Bounds on ground-state correlations in the Kondo lattice model on the zigzag ladder at n = 1

Spin-½ electrons move on an infinite one-dimensional lattice. Each site i also has a localized spin ½, labelled i′. The bonds are of two types:
  α (first neighbours): j–(j+1), with t = 1
  β (second neighbours): j–(j+2), with t = 0.8
Each site has four bonds.

  H = −Σ_bonds t T_ij + Σ_sites J_K S_i·S_i′,

with T_ij = Σ_σ (c†_iσ c_jσ + h.c.), n_i = n_i↑ + n_i↓ and S_i the spin at i. Here J_K = 3. There is n = 1 electron per site, and e is the ground-state energy per site. What can be proved about ⟨S_0·S_0′⟩ and ⟨T_02⟩ and about other local means, in any ground state averaged over the translations and point symmetries of H?

Bounds and proved ranges are rounded outwards (lower ends down, upper ends up), and a tiny safety margin can shift even round values. Percentages and ratios come from the printed numbers.

Averaging also over spin rotations changes none of the means bounded here. The state's expectation values (moments) have the given density, and obey four more kinds of constraint. Minimizing and maximizing a mean over all symmetric moments that do so is a semidefinite program, whose dual certifies the range.

Positivity: ⟨O†O⟩ ≥ 0 for every O on one bond, and for all linear combinations of the following. Operators are taken from windows: those of radius 0 and 1, counted in bonds, around the sites 0 1 2 hold 3 and 7 sites. The largest supplies c_i; {b_i, S_i′ c_i}. That of radius 0 supplies S_i; {n_i, n_i², S_i S_i′}; c_i c_i; c†_i c_j; c_i c_j; ñ_i c_j; S_i c_j; c†_i c_j c_j; S_i S_j; c†_i c_j c_k; ñ_i ñ_j c_k. Here a pair i, j is a bond; a triple i, j, k is any three connected sites; ñ_i = n_i − 1; b_iσ = (2n_i,−σ − 1)c_iσ. Adjoints and all spin components are included, and an index may be primed. These involve 376 moments and give e ≥ −2.6607.

Energy: a ground state lies below every trial state. Uncorrelated sites, filled at random so as to minimize just the on-site terms, have energy −2.25. A Fermi sea among frozen local spins (hardly any net spin) gives e ≤ −1.6316. Matrix-product states of bond dimension 16, 40 and 100 give e ≤ −2.5984, −2.6071 and −2.6076. So the moments' energy is held below −2.6076.

Stationarity: ⟨[H, O]⟩ = 0 for every number-conserving O. A search among O of low degree gave eleven independent equations with no new moments, raising the bound to −2.6557.

Stability: the state is a ground state of H − μN for some chemical potential μ, so ⟨O†[H − μN, O]⟩ ≥ 0. This is imposed for linear combinations of one-site operators from the window of radius 0. Since μ is unknown, they have to conserve N. For Hermitian O it is the sum rule ⟨[O, [H, O]]⟩ ≥ 0, and with d_i = n_i↑ n_i↓ and X_ij = Σ_σ (c†_iσ c_jσ + h.c.) n_i,−σ:
  O = n_0 gives 2⟨T_01⟩ + 1.6⟨T_02⟩ ≥ 0;
  O = d_0 gives 2⟨X_01⟩ + 1.6⟨X_02⟩ ≥ 0;
  O = Sᶻ_0 gives −2⟨S_0·S_0′⟩ + 0.5⟨T_01⟩ + 0.4⟨T_02⟩ ≥ 0.

The table has the proved ranges as constraints are added, and then as some are weakened again.
constraints | ⟨S_0·S_0′⟩ | ⟨T_02⟩ | seconds
single bonds and energy | −0.742 to 0.161 | −0.205 to 2.000 | 0.2
positivity and energy | −0.697 to −0.527 | 0.202 to 0.664 | 2
+ stationarity | −0.669 to −0.574 | 0.230 to 0.515 | 1
+ stability | −0.669 to −0.574 | 0.230 to 0.515 | 1
all four, with the mean-field ceiling −1.6316 | −0.673 to −0.103 | −0.346 to 1.167 | 1
no energy ceiling | −0.673 to 0.001 | −0.397 to 1.167 | 1
no energy ceiling and no stability | −0.676 to 0.250 | −1.400 to 1.401 | 1
For ⟨S_0·S_0′⟩, stationarity narrows the range by 44%. With no ceiling it is 7.1 times as wide, and there stability cuts 27% of the range. For ⟨T_02⟩, stationarity narrows the range by 38%. With no ceiling it is 5.5 times as wide, and there stability cuts 44% of the range.

With all constraints, and P_ij = c†_i↑ c†_i↓ c_j↓ c_j↑ + h.c., the proved ranges are these, beside uncertified values.
mean | bonds apart | proved range | best trial state | mean field
⟨d_0⟩ | 0 | 0.043 to 0.091 | 0.065 | 0.192
⟨T_02⟩ | 1 | 0.230 to 0.515 | 0.326 | 0.691
⟨T_01⟩ | 1 | 0.342 to 0.529 | 0.429 | 0.716
⟨S_0·S_0′⟩ | 0 | −0.669 to −0.574 | −0.639 | −0.121
⟨S_0·S_2⟩ | 1 | −0.134 to 0.060 | −0.021 | −0.101
⟨S_0·S_1⟩ | 1 | −0.098 to 0.033 | −0.035 | −0.051
⟨S_0′·S_2′⟩ | 1 | −0.239 to 0.082 | −0.041 | −0.250
⟨S_0′·S_1′⟩ | 1 | −0.185 to 0.047 | −0.068 | 0.000
⟨n_0 n_1⟩ | 1 | 0.915 to 1.006 | 0.961 | 0.924
⟨n_0 n_2⟩ | 1 | 0.908 to 1.032 | 0.977 | 0.929
⟨P_01⟩ | 1 | −0.003 to 0.071 | 0.034 | 0.065
⟨P_02⟩ | 1 | −0.025 to 0.080 | 0.020 | 0.049

The sign of the spin correlation is antiferromagnetic for ⟨S_0·S_0′⟩, and left open for ⟨S_0·S_2⟩, ⟨S_0·S_1⟩, ⟨S_0′·S_2′⟩ and ⟨S_0′·S_1′⟩. The ranges exclude the mean-field value of ⟨d_0⟩, ⟨T_02⟩, ⟨T_01⟩, ⟨S_0·S_0′⟩ and ⟨S_0′·S_2′⟩. The energy itself is known to 13% of the 0.3576 gained over the uncorrelated sites: −2.6557 ≤ e ≤ −2.6076.